Grand potential of free fermions on a three-dimensional net with coordination 2 and 6 at T = 1

The infinite net has sites A, B and C in each cell (r₁,r₂,r₃). The bonds are A–A(0,0,1), A–B, A–B(−1,0,0), A–B(0,1,0), A–C(0,0,−1), B–B(0,0,1), B–C and their translates, where a bare letter means cell 0. Spinless fermions hop with the one-particle matrix h, whose elements are −1 on every bond, at zero chemical potential. With Boltzmann's constant 1, bound W = −T ln 2 − Ω, where Ω is the grand potential per site.

Bounds are rounded outwards (lower ones down, upper ones up), and the gaps between them come from the printed numbers.

Over h's eigenvalues ε, Ω = ⟨ε⟩/2 − T⟨ln 2cosh(ε/2T)⟩. So W is the mean of g(x) = ln cosh((1/2)√x) over the spectrum of x = h². As a sum of T ln(1 + x/ν²) over Matsubara frequencies ν, g has derivatives of alternating sign. The absolute entries of h map the site weights (2, 2, 1) to (11, 11, 4), at most 11/2 times as much, so x ≤ 121/4.

Summing the squares in a row of hᵏ gives the diagonal of h²ᵏ.
At A and B, h²: 6×1² = 6; h⁴: 6² + 3² + 6×2² + 11×1² = 80; h⁶: 3×15² + 2×13² + 9² + 5² + 4×4² + 16×3² + 5×2² + 13×1² = 1360.
At C, h²: 2×1² = 2; h⁴: 3×2² + 6×1² = 18; h⁶: 2×9² + 8×3² + 4×2² + 14×1² = 264; h⁸: 2×30² + 2×20² + 18² + 4×17² + 4×6² + 4×5² + 16×4² + 8×3² + 8×2² + 10×1² = 4694.

For k = 0, 1, …, the moments mₖ = ⟨xᵏ⟩ begin 1, 14/3, 178/3, 2984/3, 57170/3, 1190684/3, 26255176/3, 603111908/3. The means of (121/4 − x)xᵏ begin 307/12, 491/6, 4801/6, 11032, 359139/2, 9763015/3.

A Gauss, Radau or Lobatto rule replaces the spectrum by a few weighted nodes with the same moments up to order K, fixing none, one or both ends of x's range as nodes. The others are the roots of a polynomial that is orthogonal under the weight which vanishes at those ends. The rule integrates a Hermite interpolant of g, whose remainder has one sign, so rules with a node at 0 give lower bounds and the others upper bounds.
K = 1: Lobatto gives (307/363) g(0) + (56/363) g(121/4), so W ≥ 0.317.
   Gauss gives g(14/3), so W ≤ 0.497.
K = 2: Radau gives (169/267) g(0) + (98/267) g(89/7), so W ≥ 0.410.
   Radau gives 0.9457 g(982/307) + 0.05427 g(121/4) ≈ 0.3364 + 0.1118, so W ≤ 0.449.
K = 3: Lobatto gives 0.5691 g(0) + 0.4088 g(4801/491) + 0.02213 g(121/4) ≈ 0 + 0.3733 + 0.0456, so W ≥ 0.4189.
   Gauss, from the roots of 169x² − 3230x + 5046, gives 0.81184 g(1.7164) + 0.18816 g(17.396) ≈ 0.1630 + 0.2649, so W ≤ 0.4279.
K = 4: Radau, from the roots of 2523x² − 67307x + 318001, gives 0.4830163 g(0) + 0.4132393 g(6.13593) + 0.1037444 g(20.5414) ≈ 0 + 0.2587 + 0.1643, so W ≥ 0.4230.
   Radau, from the roots of 991745x² − 15606362x + 18901342, gives 0.7576 g(1.322) + 0.2316 g(14.41) + 0.01082 g(121/4) ≈ 0.1189 + 0.2842 + 0.0223, so W ≤ 0.4254.
K = 5: Lobatto, from the roots of x² − 22.350x + 83.729, gives 0.439533 g(0) + 0.410668 g(4.7600) + 0.143725 g(17.590) + 0.00607420 g(121/4) ≈ 0 + 0.20724 + 0.20392 + 0.01252, so W ≥ 0.42368.
   Gauss, from the roots of 460799x³ − 15811880x² + 125335643x − 105069526, gives 0.68692 g(0.94871) + 0.2545610 g(10.52075) + 0.0585172 g(22.8446) ≈ 0.078431 + 0.246140 + 0.099773, so W ≤ 0.42435.

Gaps are relative to the last row's midpoint, W ≈ 0.424, and K = 9 is skipped.
K | W ≥ | W ≤ | gap/W
6 | 0.42400 | 0.42419 | 0.045%
7 | 0.424055 | 0.424109 | 0.013%
8 | 0.424079 | 0.424095 | 0.0038%
10 | 0.4240854 | 0.4240869 | 0.00035%
11 | 0.42408586 | 0.42408629 | 0.00010%
These rules and 14 exact moments took 0.3 s. The high-temperature series begins 7/12 − 89/288 + 373/1080 − 97189/193536 ≈ 0.1175, with growing terms from the second on. Over a range of T, K = 8 gives:
T | W ≥ | W ≤
4 | 0.141314 | 0.141315
2 | 0.261046 | 0.261047
1 | 0.424079 | 0.424095
1/2 | 0.5809 | 0.5824
1/4 | 0.690 | 0.705

Now reverse the hopping's sign on the bond A–B and its translates.
At A and B, h²: 6×1² = 6; h⁴: 6² + 5×2² + 12×1² = 68; h⁶: 4×13² + 11² + 5² + 13×3² + 9×2² + 17×1² = 992.
At C, h²: 2×1² = 2; h⁴: 2² + 6×1² = 10; h⁶: 2×5² + 4×2² + 22×1² = 88.
The moments become 1, 14/3, 146/3, 2072/3, 34066/3, 611324/3, …, first differing at m₂. With the same K for both models, it takes K = 3 to prove that this lowers Ω, by W ≥ 0.4373 against the old bound, W ≤ 0.4279.